Exactly solvable pieces for the spin-1/2 Heisenberg model on the J₁–J₂ triangular lattice, J = (1, 1)

Spins 1/2 sit on the infinite J₁–J₂ triangular lattice. Its 2D cell has one site (A), and A(1,0) is A shifted by (1,0) cells. Each cell's six bonds form two symmetry classes:
class 1, J₁ = 1: A–A(1,0), A–A(0,1), A–A(1,−1) (first neighbours, making a connected net)
class 2, J₂ = 1: A–A(1,1), A–A(2,−1), A–A(1,−2) (second neighbours, making separate nets)
H = Σ J Sᵢ·Sⱼ counts each bond once, with ħ = 1. Bound the ground-state energy per site, e.

Decimal bounds are rounded outwards (lower ones down, upper ones up). Gaps and percentages come from the printed numbers.

Let cₖ be the mean of ⟨S·S⟩ over class k. The classes have 3 and 3 bonds per site, so e = 3c₁ + 3c₂. An operator inequality on a small piece, averaged over its symmetry copies, constrains c₁ and c₂ in any state. Minimizing e under such constraints gives a lower bound. A piece's sites are numbered as listed, and a sum of spins shares its letter with its quantum number.

Single bonds allow −3/4 ≤ c₁, c₂ ≤ 1/4, so e ≥ −9/2, with the optimum c = (−3/4, −3/4).

Stars.
(a) On the twelve-arm star {A, A(1,0), A(−1,0), A(0,1), A(0,−1), A(1,1), A(1,−1), A(−1,1), A(−1,−1), A(2,−1), A(−2,1), A(1,−2), A(−1,2)}, K = S₂+…+S₁₃ and T = S₁+K give S₁·K = (1/2)T(T+1) − (1/2)K(K+1) − 3/8, with minimum −7/2 at (K, T) = (6, 11/2) (next −3 at (5, 9/2), then −5/2 at (4, 7/2)). Its six class-1 and six class-2 bonds give 6c₁ + 6c₂ ≥ −7/2, which the last optimum's −9 violates.
By (a), e = (1/2)(6c₁ + 6c₂) ≥ −7/4, now at c = (−1/4, −1/3).

Simplices.
(b) On the triangle {A, A(1,1), A(−1,2)}, T = S₁+S₂+S₃ gives S₁·S₂ + S₁·S₃ + S₂·S₃ = (1/2)T(T+1) − 9/8, with minimum −3/4 at T = 1/2 (next 3/4 at 3/2). Its three bonds of class 2 give 3c₂ ≥ −3/4, which the last optimum's −1 violates.
(c) The triangle {A, A(1,0), A(0,−1)} has the levels of (b). Its bonds 1–2, 1–3 (class 1) and 2–3 (class 2) give 2c₁ + c₂ ≥ −3/4, which the last optimum's −5/6 violates.
By (b) and (c), e = (1/2)(3c₂) + (3/2)(2c₁ + c₂) ≥ −3/8 − 9/8 = −3/2, now at c = (−1/4, −1/4).

Complete multipartite pieces.
(d) On the complete multipartite graph of 1 + 2 + 2 + 2 sites {A, A(1,0), A(−1,0), A(0,1), A(0,−1), A(1,−1), A(−1,1)}, K = S₂+S₃, L = S₄+S₅, M = S₆+S₇ and T = S₁+K+L+M give S₁·K + S₁·L + S₁·M + K·L + K·M + L·M = (1/2)T(T+1) − (1/2)M(M+1) − (1/2)L(L+1) − (1/2)K(K+1) − 3/8, with minimum −3 at (K, L, M, T) = (1, 1, 1, 1/2) (next −2 at (0, 1, 1, 1/2)), up to swapping like groups of sites. Its twelve class-1 and six class-2 bonds give 12c₁ + 6c₂ ≥ −3, which the last optimum's −9/2 violates.
By (b) and (d), e = (1/2)(3c₂) + (1/4)(12c₁ + 6c₂) ≥ −3/8 − 3/4 = −9/8, now at c = (−1/8, −1/4).

Pieces with weighted inner bonds.
(e) On the three-triangle windmill {A, A(1,1), A(2,−1), A(−1,−1), A(1,−2), A(−2,1), A(−1,2)}, K = S₂+S₃, L = S₄+S₅, M = S₆+S₇, N = K+L+M and T = S₁+N give 2S₁·N + S₆·S₇ + S₄·S₅ + S₂·S₃ = T(T+1) − N(N+1) + (1/2)M(M+1) + (1/2)L(L+1) + (1/2)K(K+1) − 3, with minimum −13/4 at (K, L, M, N, T) = (0, 0, 1, 1, 1/2), (0, 1, 1, 2, 3/2) and (1, 1, 1, 3, 5/2) (next −9/4), up to swapping like groups of sites. Its nine bonds of class 2, counted with their weights, give 15c₂ ≥ −13/4, which the last optimum's −15/4 violates.
By (d) and (e), e = (1/4)(12c₁ + 6c₂) + (1/10)(15c₂) ≥ −3/4 − 13/40 = −43/40, now at c = (−17/120, −13/60).

Trial states give upper bounds.
Put A up, reversing with each step along the second axis. Then 2 of 3 and 2 of 3 bonds are antiparallel, so c = (−1/12, −1/12) and e ≤ −1/2 = −0.5.
On each antiparallel bond, with i up and j down, now apply exp(−2iθ SˣᵢSʸⱼ), and write s = sin θ, u = cos θ. These gates commute, and a partner of spin S shortens a site's mean spin by u^(2S). Summing 2S over a site's partners gives m = 8. With g = uᵐ⁻¹, a gated bond's ⟨S·S⟩ is multiplied by gᵢgⱼ + s(gᵢ + gⱼ), and any other's by u^(2S) for each partner that its ends don't share:
  c₁ = (1/12)u⁴ − (1/6)u¹⁴ − (1/3)su⁷
  c₂ = (1/12)u⁸ − (1/6)u¹⁴ − (1/3)su⁷
At s = 0.16, c ≈ (−0.10858, −0.11258) and e ≤ −0.6634.
Or isolate the octahedron {A, A(2,0), A(0,1), A(2,−1), A(1,1), A(1,−1)} and the bond {A(1,0), A(0,2)}, repeated by (3,−2) and (1,2). Rotation-averaged ground states make all other bonds vanish. On {A, A(2,0), A(0,1), A(2,−1), A(1,1), A(1,−1)}, K = S₁+S₂, L = S₃+S₄, M = S₅+S₆ and T = K+L+M give K·L + K·M + L·M = (1/2)T(T+1) − (1/2)M(M+1) − (1/2)L(L+1) − (1/2)K(K+1), with minimum −3 at (K, L, M, T) = (1, 1, 1, 0). So e ≤ (−3 − 3/4)/8 = −15/32 = −0.46875.

Each row keeps the pieces above it, except in the last column. Gaps run from the exact fractions above to the −0.6634 of the gated state, relative to its magnitude.
pieces added | inequalities kept for these pieces (the strongest for each left side) | e ≥ | gap | e ≥ from these and single bonds
single bonds | 4 | −4.5000 | 578% | −4.5000
stars | 7 | −1.7500 | 164% | −1.7500
simplices | 5 | −1.5000 | 126% | −1.5000
complete multipartite pieces | 10 | −1.1250 | 70% | −1.5000
pieces with weighted inner bonds | 158 | −1.0750 | 62% | −1.1158
The last column also rests on:
  4c₁ + 4c₂ ≥ −2, from equal weights on the square pyramid {A(0,1), A, A(2,0), A(1,1), A(1,−1)}
  38c₁ + 12c₂ ≥ −17/2, from weights 6 (1–2), 3 (1–3, 1–4, 1–5, 1–6, 1–7, 1–8, 2–3, 2–4, 2–5, 2–6, 2–7, 2–8) and 2 (3–4, 3–5, 6–7, 6–8) on the 8-site piece {A, A(1,0), A(0,1), A(1,1), A(−1,1), A(1,−1), A(0,−1), A(2,−1)}
  for complete multipartite pieces, e = (3/4)(4c₁ + 4c₂) ≥ −3/2
  for pieces with weighted inner bonds, e = (13/95)(15c₂) + (3/38)(38c₁ + 12c₂) ≥ −169/380 − 51/76 = −106/95
Of the inequalities kept in all rows together, 173 aren't printed above, as no bound in the table needs them.

So −1.0750 ≤ e ≤ −0.6634. The gated state leaves slack 1.0216 in (d) and 1.5613 in (e). Multiplied by 1/4 and 1/10, that is 62% and 38% of the gap of 0.4116. With e ≤ −0.6634, single bonds and the lettered inequalities force −0.279 ≤ c₁ ≤ −0.004; −0.217 ≤ c₂ ≤ 0.058.